Density-matrix conditions for a pentagonal antiprism in the Hubbard model

The 10 sites have one orbital each, and the 20 bonds are 1–2–…–10, 1–3, 1–9, 1–10, 2–4, 2–10, 3–5, 4–6, 5–7, 6–8, 7–9 and 8–10. The Hamiltonian is H = −t Σ hᵢⱼ + U Σ nᵢ↑nᵢ↓, where hᵢⱼ = Σσ (c†ᵢσ cⱼσ + h.c.) hops along a bond. Here t = 1 and U = 8, so energies are in units of t.

We bound E₀, the lowest energy of this finite lattice model with 10 electrons and any spin, by minimizing ⟨H⟩ under conditions that every two-electron density matrix obeys. The dual solutions are verified in interval arithmetic.

Bounds are rounded outwards (lower ones down, upper ones up, after a tiny safety margin that can shift even round values). Gaps, gains and their percentages come from the printed numbers.

The one-electron levels are −4, −2.236 (twice), 0, 1 (four times) and 2.236 (twice), so 10 free electrons leave an open shell, with two in the four orbitals at 1. The best determinant found, which breaks spin symmetry with |n↑ − n↓| up to 0.94, gives E₀ ≤ −3.424 and a Lanczos vector of spin 0 over 63,504 determinants gives E₀ ≤ −4.471, a correlation energy of 1.047.

Averaged over spin rotations and the 20 permutations of the sites that preserve H, the one- and two-electron density matrices have 177 distinct entries, which fix ⟨H⟩ and are tied by ⟨Σnᵢ⟩ = 10 and ⟨c†c(Σnᵢ − 10)⟩ = 0. Condition D asks for ⟨A†A⟩ ≥ 0 for every combination A of products cc, which gives blocks of 55 singlet and 45 triplet pairs. Alone, it lets all 45 electron pairs take the ground state of two electrons with the one-body terms divided by 9. That energy is at least −0.8179 for a singlet and −0.6929 for a triplet, so E₀ ≥ 45×(−0.8179) = −36.8055. This puts 8.85 electrons in one orbital.

Q does the same for c†c†, and G for c†c less a constant, with 100 charge and 100 spin operators. T1 and T2 ask for ⟨A†A + AA†⟩ ≥ 0 with A made of ccc or of c†cc, in which three-electron terms cancel; T2 has 1000 spin-½ and 450 spin-3/2 operators. Symmetry splits the blocks further.

conditions | largest block | seconds | E₀ ≥ | gap/correlation energy
DQ | 18 | 0.2 | −8.870 | 420%
DG | 26 | 0.4 | −6.330 | 178%
DQG | 26 | 0.6 | −6.145 | 160%
DQG + T1 | 83 | 2.6 | −5.440 | 93%
DQG + T2 terms within a bond | 33 | 0.3 | −6.085 | 154%
DQG + T2 terms on any two sites | 72 | 0.7 | −5.645 | 112%
DQG + T1 + T2 | 252 | 21 | −5.107 | 61%

The optima found violate the missing conditions by these lowest eigenvalues, for A with a unit vector of coefficients over distinct products of spin orbitals.

optimum | Q (singlet, triplet) | G (charge, spin) | T1 (spin ½, 3/2) | T2 (spin ½, 3/2)
D | −3.6, −3.6 | −6.7, −35 | −3.9, −3.9 | −35, −35
DQ | imposed | −0.57, −0.82 | −0.16, −0.12 | −0.86, −0.86
DG | −0.098, −0.044 | imposed | −0.13, −0.088 | −0.17, −0.13
DQG | imposed | imposed | −0.12, −0.069 | −0.17, −0.12
DQG + T1 | imposed | imposed | imposed | −0.041, −0.055

A most violated T2 operator at the DQG optimum has 0.4%, 35.9% and 63.7% of its weight on one, two and three sites. Of the 1.038 that T1 and T2 gain together, T1 alone brings 68% and T2 within bonds 6%. Taking one block out of DQG lowers its unrounded bound by 0.385 for G's spin block, 0.195 for D's singlets, 0.161 for Q's singlets, 0.085 for G's charge block and 0.005 for Q's triplets, and by under 0.001 for D's triplets. Some of the uncertified optimal moments compare with the symmetry-averaged trial state's as follows.

moment | DQ | DQG | all five | trial state
⟨n₁↑n₁↓⟩ | 0.036 | 0.049 | 0.054 | 0.047
⟨h₁₂⟩ | 0.379 | 0.419 | 0.346 | 0.311
⟨h₁₃⟩ | 0.798 | 0.586 | 0.599 | 0.511
⟨S₁·S₂⟩ | −0.158 | −0.082 | −0.076 | −0.124
⟨S₁·S₃⟩ | −0.664 | −0.214 | −0.298 | −0.308
natural occupation 4 | 1.755 | 1.323 | 1.326 | 1.249
natural occupation 5 | 0.733 | 0.785 | 0.870 | 0.872
natural occupation 6 | 0.733 | 0.785 | 0.870 | 0.872
natural occupation 7 | 0.465 | 0.712 | 0.592 | 0.644

As U varies, the first three rungs give these lower bounds.

U | best determinant | trial spin | E₀ ≤ | DQ | DG | DQG | last gap/correlation energy
−4 | −26.706 | 0 | −28.474 | −180.001 | −29.351 | −29.116 | 36%
1 | −12.572 | 0 | −12.709 | −13.278 | −12.910 | −12.834 | 91%
2 | −10.284 | 0 | −10.781 | −12.210 | −11.352 | −11.197 | 84%
4 | −6.463 | 0 | −7.738 | −10.730 | −9.061 | −8.857 | 88%
8 | −3.424 | 0 | −4.471 | −8.870 | −6.330 | −6.145 | 160%
16 | −1.741 | 0 | −2.413 | −6.785 | −3.832 | −3.691 | 190%